Electrons at fillings 2/9, 4/11 and 3/5 of the n = 2 Landau level, with softened Coulomb repulsion

Spin-polarized electrons on the infinite plane are confined to the n = 2 Landau level, with ν particles per flux quantum. Lengths are in magnetic lengths ℓ, and energies in e²/ℓ. The Coulomb law is softened over a length 1. The pair potential is v(r) = 1/√(r² + 1), with transform v̂(k) = 2π exp(−k)/k. The level's form factor is F = 1 − x + (1/8)x², with x = k². We bound ε, the least interaction energy per particle less the uniform mean field, in this projected model.

Bounds are rounded outwards: lower ones and their terms down, and upper ones (the trial states' energies) up. Gaps and percentages come from the printed numbers.

The guiding centres Rⱼ have a structure factor s = ⟨|Σⱼ exp(ik·Rⱼ)|²⟩/N ≥ 0, averaged over angles and without the mean density's peak. Write x = k² and [f] = ∫s f exp(−x/2) dx. A particle has on average aₘ = 2ν − 2(−1)ᵐ + [Lₘ] ≥ 0 partners of relative angular momentum m, with Laguerre's Lₘ(x). The statistics make aₘ = 0 for even m. Pairs of holes can't be negative in number either, so aₘ ≥ 8 − 4/ν for odd m. With U = (1 − x + (1/8)x²)² v̂/(4π), ε = ε₀ + [U]/2, where ε₀ = −½∫U exp(−x/2) dx = −0.20536, rounded down. Since s ≥ 0, any W ≤ U has [W] ≤ [U]. A certificate is a W whose moment the constraints bound from below. Interval arithmetic proves each inequality for all x > 0.

Those are the pair constraints. For three-fermion operators O, ⟨O†O + OO†⟩ ≥ 0 gives matrix conditions on the same unknowns. T2 is for a pair with odd m and a hole with angular momentum j about it, up to some m + j. Its diagonal is aₘ/4 + [ψ] ≥ 1, where ψ = 2(i!/(i + l)!) xˡ Lᵢ⁽ˡ⁾(x)² exp(−x/2), i = min(m, j) and l = |m − j|. T1 is for three particles, up to some total angular momentum, and starts with 3a₁ + a₃ ≥ 16 − 16/(3ν).

ν = 2/9.
W = 0.0131L₀ + 0.0046L₂ + 0.0066L₃ + 0.0076L₄ + 0.0048L₅ + 0.002L₆ + 0.0006L₇ = 0.0393 − 0.0996x + 0.1606x²/2 − 0.146x³/6 + 0.0826x⁴/24 − 0.0294x⁵/120 + 0.0062x⁶/720 − 0.0006x⁷/5040 ≤ U

x | 0.5 | 1.3 | 2 | 4.8 | 7 | 10.7 | 15
U | 0.09840 | 0.00110 | 0.02149 | 0.02160 | 0.00021 | 0.1234 | 0.5357
W | 0.00674 | 0.00103 | 0.01440 | 0.02130 | −0.00876 | 0.1198 | 0.4208

So [W] = 0.0306 − 0.0786ν + 0.0066a₃ + 0.0048a₅ + 0.0006a₇, and ε ≥ −0.20536 + 0.00656 = −0.19880.

ν = 4/11. Use T2 for m = 1 and j = 1, with ψ = 2(1 − x)² exp(−x/2). The optimum with pair constraints alone violates it, with a₁/4 + [ψ] = 0.835.
W = 0.00211L₀ + 0.0039625L₁ + 0.00016L₂ + 0.00267L₄ + 0.00185L₅ + 0.0007L₆ + 0.00015L₇ + 0.01585ψ = 0.0116025 − 0.0294625x + 0.04833x²/2 − 0.04843x³/6 + 0.02767x⁴/24 − 0.0092x⁵/120 + 0.00175x⁶/720 − 0.00015x⁷/5040 + 0.01585ψ ≤ U

x | 0.5 | 1.2 | 2 | 4 | 5.5 | 7 | 12.5
U | 0.09840 | 0.00006 | 0.02149 | 0.03383 | 0.01055 | 0.00021 | 0.2658
W | 0.00815 | 2×10⁻⁷ | 0.01257 | 0.02852 | 0.01055 | −0.00361 | 0.2655

So [W] = 0.015205 − 0.023205ν + 0.00185a₅ + 0.00015a₇ + 0.01585(a₁/4 + [ψ] − 1), and ε ≥ −0.20536 + 0.00338 = −0.20198.

ν = 3/5. Use T2 for m = 1 and j = 1, with ψ = 2(1 − x)² exp(−x/2). The optimum with pair constraints alone violates it, with a₁/4 + [ψ] = 0.843.
W = 0.0014L₀ + 0.003125L₁ + 0.0019L₄ + 0.001L₅ + 0.0125ψ = 0.007425 − 0.015725x + 0.0214x²/2 − 0.0176x³/6 + 0.0069x⁴/24 − 0.001x⁵/120 + 0.0125ψ ≤ U

x | 0.5 | 1.2 | 2 | 4 | 5.7 | 10 | 14.6
U | 0.09840 | 0.00006 | 0.02149 | 0.03383 | 0.00785 | 0.08199 | 0.4878
W | 0.00676 | 0.00002 | 0.00884 | 0.02351 | 0.00749 | 0.04215 | 0.4678

So [W] ≥ 0.00327 + 0.001(a₅ − 4/3) + 0.0125(a₁/4 + [ψ] − 1), and ε ≥ −0.20536 + 0.00163 = −0.20373.

Upper bounds come from Hartree–Fock states. Uniform occupation gives νε₀, and each density wave adds its direct energy less its exchange.

State | ν = 2/9 | ν = 4/11 | ν = 3/5
uniform occupation | −0.0456 | −0.0746 | −0.1232
stripes | −0.1706 (period 6.3) | −0.1829 (period 6.2) | −0.1917 (period 6.2)
triangular Wigner crystal | −0.1824 | −0.1804 | −0.1893 (of holes)
triangular crystal of 2-particle bubbles | −0.1810 | −0.1881 | −0.1935 (of holes)
triangular crystal of 3-particle bubbles | −0.1545 | −0.1869 | −0.1943 (of holes)
triangular crystal of 4-particle bubbles | – | −0.1761 | −0.1897 (of holes)

Optimized lower bounds follow, first from the pair constraints up to a given m, and last with one group of them left out.

Constraints | ν = 2/9 | ν = 4/11 | ν = 3/5 | Time
s ≥ 0 alone | −0.2054 | −0.2054 | −0.2054 | –
m ≤ 1 | −0.2054 | −0.2054 | −0.2054 | 0.1 s
m ≤ 3 | −0.2054 | −0.2054 | −0.2054 | 0.08 s
m ≤ 5 | −0.2011 | −0.2036 | −0.2044 | 0.05 s
m ≤ 7 | −0.1986 | −0.2032 | −0.2044 | 0.1 s
m ≤ 11 | −0.1984 | −0.2030 | −0.2043 | 0.1 s
m ≤ 15 | −0.1983 | −0.2030 | −0.2043 | 0.1 s
m ≤ 19 | −0.1983 | −0.2030 | −0.2043 | 0.1 s
pairs and T1 to 15 | −0.1983 | −0.2029 | −0.2034 | 0.3 s
pairs and T2 to 4 | −0.1983 | −0.2019 | −0.2033 | 0.3 s
pairs and T2 to 10 | −0.1979 | −0.2004 | −0.2023 | 0.5 s
pairs and T1 to 15 and T2 to 16 | −0.1974 | −0.1998 | −0.2019 | 1.3 s
m ≤ 19 without the statistics' zeros | −0.1984 | −0.2032 | −0.2043 | –
m ≤ 19 without aₘ ≥ 0 | −0.2037 | −0.2040 | −0.2043 | –
m ≤ 19 without hole pairs | – | – | −0.2045 | –

With gaps relative to the best trial state's gain over uniform occupation:
At ν = 2/9, −0.1974 ≤ ε ≤ −0.1824 (11%); T1 and T2 close 5.7% of the gap that pairs leave.
At ν = 4/11, −0.1998 ≤ ε ≤ −0.1881 (10%); T1 and T2 close 21% of the gap that pairs leave.
At ν = 3/5, −0.2019 ≤ ε ≤ −0.1943 (11%); T1 and T2 close 24% of the gap that pairs leave.

The first amplitudes at the relaxations' optima are uncertified, and 0 means under 0.0005.

m | 1 | 3 | 5 | 7
pseudopotential Vₘ | 0.319 | 0.272 | 0.230 | 0.195
ν = 2/9: aₘ with pair constraints | 0.36 | 0 | 0 | 0
with T1 and T2 | 0.39 | 0 | 0 | 0.67
in the best trial state | 0.03 | 0.31 | 1.03 | 1.64
ν = 4/11: aₘ with pair constraints | 1.52 | 0 | 0 | 2.29
with T1 and T2 | 1.31 | 0.30 | 0.66 | 1.95
in the best trial state | 1.07 | 0.58 | 1.37 | 1.85
ν = 3/5: aₘ with pair constraints | 2.51 | 1.33 | 1.33 | 3.95
with T1 and T2 | 2.31 | 1.67 | 1.90 | 2.71
in the best trial state | 2.36 | 1.91 | 2.00 | 2.33